The scattering length of the potential e^(−r) − r e^(−4r) in the s wave, bounded by its Born series

In the continuum in three dimensions, H = −∇² + g v(r) (ħ = 1, mass ½), with v(r) = e^(−r) − r e^(−4r). At zero energy and ℓ = 0 the radial function R approaches 1 − a/r. How tightly do N Born terms confine a at g = −1.18 and g = 2, and what changes with v multiplied by e^(−r)?

Bounds are rounded outwards (lower ones down, upper ones up), as is the limit on the eigenvalues x, but coefficients in formulas go to the nearest. Percentages, except shares of μ, come from the printed numbers.

Expand r R = Σ(−g)ⁿfₙ from the free solution f₀ = r. Later orders are bounded and solve −fₙ₊₁″ = v fₙ with fₙ₊₁(0) = 0. Then a = m₀g − m₁g² + m₂g³ − …, with mₙ = fₙ₊₁(∞).

v f₀ = r e^(−r) − r²e^(−4r)
f₁ = 253/128 − (2 + r)e^(−r) + (3/128 + r/16 + r²/16)e^(−4r)
m₀ = 253/128 ≈ 1.976563
v f₁ = 253e^(−r)/128 − (2 + r)e^(−2r) − 253r e^(−4r)/128 + (3/128 + 33r/16 + 17r²/16)e^(−5r) − (3r/128 + r²/16 + r³/16)e^(−8r)
f₂ = 49508497/40960000 − 253e^(−r)/128 + (3/4 + r/4)e^(−2r) + (253/4096 + 253r/2048)e^(−4r) − (3531/80000 + 233r/2000 + 17r²/400)e^(−5r) + (15/65536 + 37r/32768 + 7r²/4096 + r³/1024)e^(−8r)
m₁ = 49508497/40960000 ≈ 1.208704
m₂ ≈ 0.8039414, m₃ ≈ 0.5409707, m₄ ≈ 0.3647291, m₅ ≈ 0.2459906, m₆ ≈ 0.1659183

These are moments of a positive measure μ on the eigenvalues x of the Birman–Schwinger kernel K = √v (−∇²)⁻¹ √v, and a = ∫ g dμ/(1 + gx). Here Tr K = 31/32 = 0.96875 and Tr K² = 971877/2048000 ≈ 0.47455, which exceeds each x², so 0 < x < 1/1.45. For g > −1.45, Jensen's inequality for dμ shows that (253g/128)/(1 + 0.611518g) is below a for repulsion and above it for attraction. For x dμ it gives a ≤ 253g/128 − 1.20870g²/(1 + 0.665127g). For (1 − 1.45x)dμ, whose mean is (m₁ − 1.45m₂)/(m₀ − 1.45m₁) ≈ 0.191962, it gives a ≥ 0.310318g/(1 + 0.191962g) + 1.66624g/(1 + 20g/29). With m₀m₂ − m₁² ≈ 0.12808, m₀m₃ − m₁m₂ ≈ 0.097536 and m₁m₃ − m₂² ≈ 0.0075514, the two-point Gauss rule sharpens the first formula to (253g/128 + 0.296533g²)/(1 + 0.761543g + 0.0589599g²). Decimals are shown rounded, while these formulas, the Born sums and the bounds use unrounded ones. The tables use such rules for N moments, fixing nodes at the ends of the range as needed (Radau, Lobatto), and gaps are relative to a as found by direct integration.

At g = −1.18 the sector has no bound state, since 1.18 < 1.45:
N | Born sum | lower | upper | gap
1 | −2.332 | −12.6 | −2.3 | 98%
2 | −4.015 | −11.38 | −8.3 | 29%
3 | −5.336 | −11.04 | −10.15 | 8.5%
4 | −6.385 | −10.81 | −10.461 | 3.3%
5 | −7.219 | −10.514 | −10.47269 | 0.39%
6 | −7.884 | −10.4754 | −10.4732089 | 0.021%
7 | −8.412 | −10.473259 | −10.47321844 | 0.00039%
Direct integration (uncertified) gives −10.47321867, so the four-term sum misses by 39% and the Gauss rule by 0.12%.

At g = 2 the series diverges, its radius being below m₀/m₁ ≈ 1.635:
N | Born sum | lower | upper | gap
1 | 3.953 | 1.66 | 3.96 | 123%
2 | −0.8817 | 1.778 | 1.922 | 7.7%
3 | 5.550 | 1.849 | 1.879 | 1.6%
4 | −3.106 | 1.86277 | 1.8689 | 0.33%
5 | 8.566 | 1.86305 | 1.863410 | 0.019%
6 | −7.178 | 1.8633676 | 1.863391 | 0.0013%
Direct integration (uncertified) gives 1.8633687, so the upper bound has 90% of the slack at N = 4.

With v multiplied by e^(−r):
v f₀ = r e^(−2r) − r²e^(−5r)
f₁ = 601/2500 − (1/4 + r/4)e^(−2r) + (6/625 + 4r/125 + r²/25)e^(−5r)
m₀ = 601/2500 = 0.2404
m₁ ≈ 0.03533303, m₂ ≈ 0.005645179, m₃ ≈ 0.0009125315
Now Tr K = 117/500 = 0.234 and Tr K² = 4704071/171500000 ≈ 0.027429, so 0 < x < 1/6. For g > −6, 0.0410932g/(1 + 0.0514740g) + 0.199307g/(1 + g/6) ≤ a ≤ 601g/2500 − 0.0353330g²/(1 + 0.159771g). At g = −1.18 that is −0.344384 ≤ a ≤ −0.344299, around the integrated −0.34433219, a gap of 0.025% instead of 8.5%. The Gauss rule (601g/2500 + 0.00871146g²)/(1 + 0.183213g + 0.00344552g²) gives a ≤ −0.34433194. Numerically, the largest x is 1/6.171 instead of 1/1.483, and its share of μ 89% again.